The 3sσ level of MgH¹²⁺ at R = 0.8 bohr

An electron in ℝ³ has H = −½Δ − 12/r_A − 1/r_B in atomic units, with A and B fixed 0.8 apart. In ξ = (r_A+r_B)/0.8 and η = (r_B−r_A)/0.8, 3sσ has axial angular momentum m = 0, 2 nodes in ξ and no node in η. We enclose the 3sσ eigenvalue E.

Bounds are rounded outwards (lower ones down, upper ones up). Gaps and percentages come from the printed numbers, unless stated otherwise.

At R = 0 the level is the 3s state of charge 13, at −169/18. At large R, 3sσ becomes A's n = 3 parabolic state with n₁ = 2, n₂ = 0, at −8.

With E = −(25/8)p², 2r_Ar_B(H−E) splits into
X = −∂(ξ²−1)∂ + p²(ξ²−1) − 10.4ξ on ξ > 1 and Y = −∂(1−η²)∂ + p²(1−η²) − 8.8η on |η| < 1.
Let α be X's third eigenvalue, and β Y's lowest. Both grow with p, and they cancel at the p of 3sσ. So any p and λ with α ≥ λ ≥ −β prove E ≥ −(25/8)p², and the reverse inequalities prove the reverse.

For a lower bound take p = 1.68 and λ = 4.45, and put ν = 10.4/2p = 65/21 and x = 3.36(ξ−1). Expand in Laguerre functions, f = e^(−x/2) Σ cₖLₖ(x). X is the diagonal 6.72(k+1/2) − ν(ν−1) − 10.4, plus D†D with D = x d/dx + x/2 − 44/21. D†D is a sum of squares that link neighbouring k. Dropping the squares that reach k ≥ 4 can only lower X − 4.45. It leaves a diagonal tail ≥ 8.90 and this form, exact in the proof and rounded here:
−17.98c₀² − 11.26c₁² − 4.535c₂² + 2.185c₃² + (2.095c₀ + c₁)² + (1.095c₁ + 2c₂)² + (0.09524c₂ + 3c₃)².
Gaussian elimination, here and below on the exact form, gives the pivots −13.6 (c₀), −8.73 (c₁), 0.0233 (c₂), 7.68 (c₃). Each negative one counts an eigenvalue under λ, and with 2 negative pivots, α ≥ 4.45.

On series Σ (2l+1)uₗPₗ(η) of Legendre polynomials, Y + 4.45 has the form Σ [(2l+1)(l²+l−4.35)uₗ² + 8.8(l+1)(uₗ−uₗ₊₁)² + 2.8224(l+1)(l+2)(uₗ−uₗ₊₂)²/(2l+3)]. Dropping the squares that reach l ≥ 4 leaves a tail ≥ 15.65 and this symmetric 4×4 band matrix:
l | diagonal | to l+1 | to l+2 | pivot
0 | 6.332 | −8.8 | −1.882 | 6.33
1 | 22.74 | −17.6 | −3.387 | 10.5
2 | 54.13 | −26.4 | – | 14.7
3 | 83.34 | – | – | 8.42
With no negative pivot, β ≥ −4.45 and E ≥ −(25/8)(1.68)² ≥ −8.82.

For an upper bound keep every square, but set the coefficients with k ≥ 4 or l ≥ 4 to zero, which can only raise α and β. At p = 1.655, λ = 4.1 and ν = 1040/331, X − 4.1 gives
−17.92c₀² − 11.30c₁² − 4.680c₂² + 1.940c₃² + (2.142c₀ + c₁)² + (1.142c₁ + 2c₂)² + (0.1420c₂ + 3c₃)² + (−0.8580c₃)²,
with pivots −13.3 (c₀), −8.65 (c₁), −0.0570 (c₂), 14.9 (c₃), so α < 4.1. Y + 4.1 gives Σ [(2l+1)(l²+l−4.7)uₗ² + 8.8(l+1)(uₗ−uₗ₊₁)² + 2.739025(l+1)(l+2)(uₗ−uₗ₊₂)²/(2l+3)], which is about −9.3 at (u₀, u₁, u₂, u₃) = (11, 7, 3, 1). So β < −4.1 and E < −8.55.

Keeping N Laguerre and L Legendre terms, and tuning p, gives these bounds on E. The spreads are the distances between the two bounds on α, and on β, at the true p.
N | L | α spread | β spread | lower | upper | gap/(−E) | time
0 | 0 | – | – | −15.6 | none | – | 5 ms
4 | 2 | 0.0008 | 5 | −10.8 | −7.8 | 35% | 7 ms
4 | 4 | 0.0008 | 0.3 | −8.79 | −8.62 | 2.0% | 5 ms
4 | 6 | 0.0008 | 0.001 | −8.6377 | −8.6364 | 0.015% | 5 ms
5 | 8 | 7×10⁻⁵ | 1×10⁻⁶ | −8.636755 | −8.636717 | 0.00044% | 7 ms
6 | 8 | 7×10⁻⁶ | 1×10⁻⁶ | −8.6367395 | −8.6367348 | 5.4×10⁻⁵% | 6 ms
8 | 10 | 1×10⁻⁷ | 3×10⁻¹⁰ | −8.636736863 | −8.636736786 | 8.9×10⁻⁷% | 6 ms
The first row, with no squares, solves 10p + 5.2/p − 27.04/p² = 19.2. With long cuts but one whole group of squares omitted, the bound is −11.4 without D†D (32% too low), −10.4 without 8.8(1−η) (20% too low) and −9.23 without p²(1−η²) (6.9% too low).

Uncertified, the eigenfunctions of X and Y for 3sσ have ⟨ξ⟩ = 2.221, ⟨ξ²⟩ = 6.226, ⟨η⟩ = 0.797 and ⟨η²⟩ = 0.673. So ⟨1/r_A⟩ = (5/2)(2.221 + 0.797)/(6.226 − 0.673) = 1.36, ⟨1/r_B⟩ = (5/2)(2.221 − 0.797)/(6.226 − 0.673) = 0.641. Their unrounded values give ⟨−½Δ⟩ = 8.31 and, by the virial theorem, dE/dR = 0.41.

Changing the number of ξ nodes from 2, cuts that reach a gap of 0.01% before rounding give:
level | ξ, η nodes | p | N | L | E
1sσ | 0, 0 | 4.8 | 2 | 9 | [−73.254, −73.250]
2sσ | 1, 0 | 2.5 | 3 | 7 | [−18.936, −18.934]
3sσ | 2, 0 | 1.7 | 4 | 7 | [−8.6370, −8.6364]
4sσ | 3, 0 | 1.3 | 6 | 6 | [−4.9428, −4.9425]
5sσ | 4, 0 | 1.0 | 9 | 6 | [−3.2006, −3.2005]
Written as −169/(2(n−δ)²), their midpoints have the quantum defects δ ≈ −0.074, −0.112, −0.128, −0.135 and −0.138.